Band bottom of a hexagonal array of antidots with plane group p3

A particle in the infinite continuum has H = −∇²/(4π²) + V. The cell is spanned by two unit vectors 120° apart. With centres in fractional coordinates, V = 10 in discs of radius 0.14 centred at (0, 0.2), (0.2, 0) and (0.8, 0.8); V = 10 in a disc of radius 0.11 centred at (1/3, 2/3); and V = 0 elsewhere. Bound its least energy E₀.

Bounds are rounded outwards (lower ones down, upper ones up), and each term in a sum's upper bound is rounded up. Percentage widths come from the printed numbers.

The discs fill f = 3×π×0.14²/(√3/2) ≈ 0.213303 and π×0.11²/(√3/2) ≈ 0.043894 of the cell. So ⟨V⟩ ≈ 2.57197, its variance is σ² ≈ 19.10, and 0 ≤ E₀ ≤ 2.58. Wave vectors are listed in the reciprocal basis, so exp(2πi G·r) is periodic for integers G = (h, j), and |G|² = (4/3)[h² + hj + j²]. The ground state is periodic, and every wave but the constant has kinetic energy t = |G|² ≥ 4/3. Temple's bound fails, since 4/3 doesn't exceed ⟨V⟩. Capping all those t at 4/3 lowers H to 4/3 + V minus 4/3 times the projector on the constant. So E is a lower bound if 4/3 + V − E is positive, with harmonic mean at least 4/3. At E = 0.31 that mean is 1/(0.213303/(4/3 + 9.69) + 0.043894/(4/3 + 9.69) + 0.742803/(4/3 − 0.31)) ≈ 1.335.

The Fourier coefficients are V(G) = Σ V f F S, where F = 2J₁(x)/x at x = 2π|G| × radius, and S is the mean of exp(−2πi G·r) over the centres. Let w sum |V(G)|² over a set of equivalent G, so that by Parseval the w total σ². Off the constant, H ≥ t, so by the Schur complement any E below 4/3 with Σ w/(t − E) ≤ ⟨V⟩ − E is a lower bound. Try E = −0.98, with F and w calculated from unrounded values:

G | count | t | x | F | S | w | w/(t + 0.98) ≤
(1, 0) | 6 | 4/3 | 1.02, 0.80 | 0.876, 0.922 | 0.539, −0.5 − 0.866i | 4.6343 | 2.004
(1, 1) | 6 | 4 | 1.76, 1.38 | 0.660, 0.779 | −0.064 − 0.438i, 1 | 2.6644 | 0.536
(2, 0) | 6 | 16/3 | 2.03, 1.60 | 0.566, 0.714 | −0.206, −0.5 + 0.866i | 1.4264 | 0.226
(1, 2) | 6 | 28/3 | 2.69, 2.11 | 0.332, 0.537 | −0.436 − 0.709i, −0.5 + 0.866i | 1.6206 | 0.158
(2, 1) | 6 | 28/3 | 2.69, 2.11 | 0.332, 0.537 | −0.436 − 0.709i, −0.5 − 0.866i | 4.0769 | 0.396
(3, 0) | 6 | 12 | 3.05, 2.39 | 0.211, 0.436 | −0.206, 1 | 0.05825 | 0.005
(2, 2) | 6 | 16 | 3.52, 2.76 | 0.074, 0.305 | −0.436 − 0.709i, 1 | 0.09995 | 0.006
(1, 3) | 6 | 52/3 | 3.66, 2.88 | 0.038, 0.266 | −0.064 − 0.438i, −0.5 − 0.866i | 0.1365 | 0.008
(3, 1) | 6 | 52/3 | 3.66, 2.88 | 0.038, 0.266 | −0.064 − 0.438i, −0.5 + 0.866i | 0.05028 | 0.003

The remaining 4.332, or 23% of σ², has t ≥ 64/3 and adds at most 0.195. The total, 3.537, is under ⟨V⟩ − E ≥ 3.551, so E₀ ≥ −0.98, which is worse than 0.31, and even than min V.

Now keep all waves below t = Λ, and write [g] for a function's matrix in them. Schur's bound subtracts ([V²] − [V]²)/(Λ − E) from [V]. Capping the kinetic energy at Λ replaces [V] by [1/(Λ + V − E)]⁻¹ − Λ + E, since a positive g is at least [1/g]⁻¹. Either way, E is a lower bound if t plus that matrix has no eigenvalue below E.

waves | Λ | Ritz (upper) | Schur | capped | width/(⟨V⟩ − E₀) | time
1 | 4/3 | 2.58 | −2.47 | 0.31 | 122% | 5 ms
7 | 4 | 0.96 | −0.82 | 0.56 | 22% | 5 ms
19 | 28/3 | 0.758 | 0.581 | 0.665 | 5.0% | 6 ms
73 | 28 | 0.724 | 0.694 | 0.700 | 1.3% | 17 ms
199 | 76 | 0.7163 | 0.7105 | 0.7110 | 0.29% | 0.2 s
595 | 676/3 | 0.7147 | 0.7135 | 0.7135 | 0.065% | 3.0 s

So 0.7135 ≤ E₀ ≤ 0.7147. From 73 waves on, the width falls about as Λ^−1.4. The Ritz state has kinetic energy 0.54, and 1.4% and 0.42% of its weight in the two sets of discs, which fill 21% and 4.4%.

Second-order perturbation theory has Σw/t ≈ 3.4757 + 0.6661 + 0.2675 + 0.1736 + 0.4368 + 0.0049 + 0.0062 + 0.0079 + 0.0029, plus at most 0.204. Its energy, in [−2.68, −2.46], is provably too low.

At other strengths:

V scaled by | ⟨V⟩ | capped, one wave | E₀ from 199 waves
−1 | −2.57 | −9.05 | [−6.557, −6.522]
0.25 | 0.64 | 0.23 | [0.405, 0.407]
1 | 2.57 | 0.31 | [0.7110, 0.7163]
4 | 10.29 | 0.33 | [0.888, 0.909]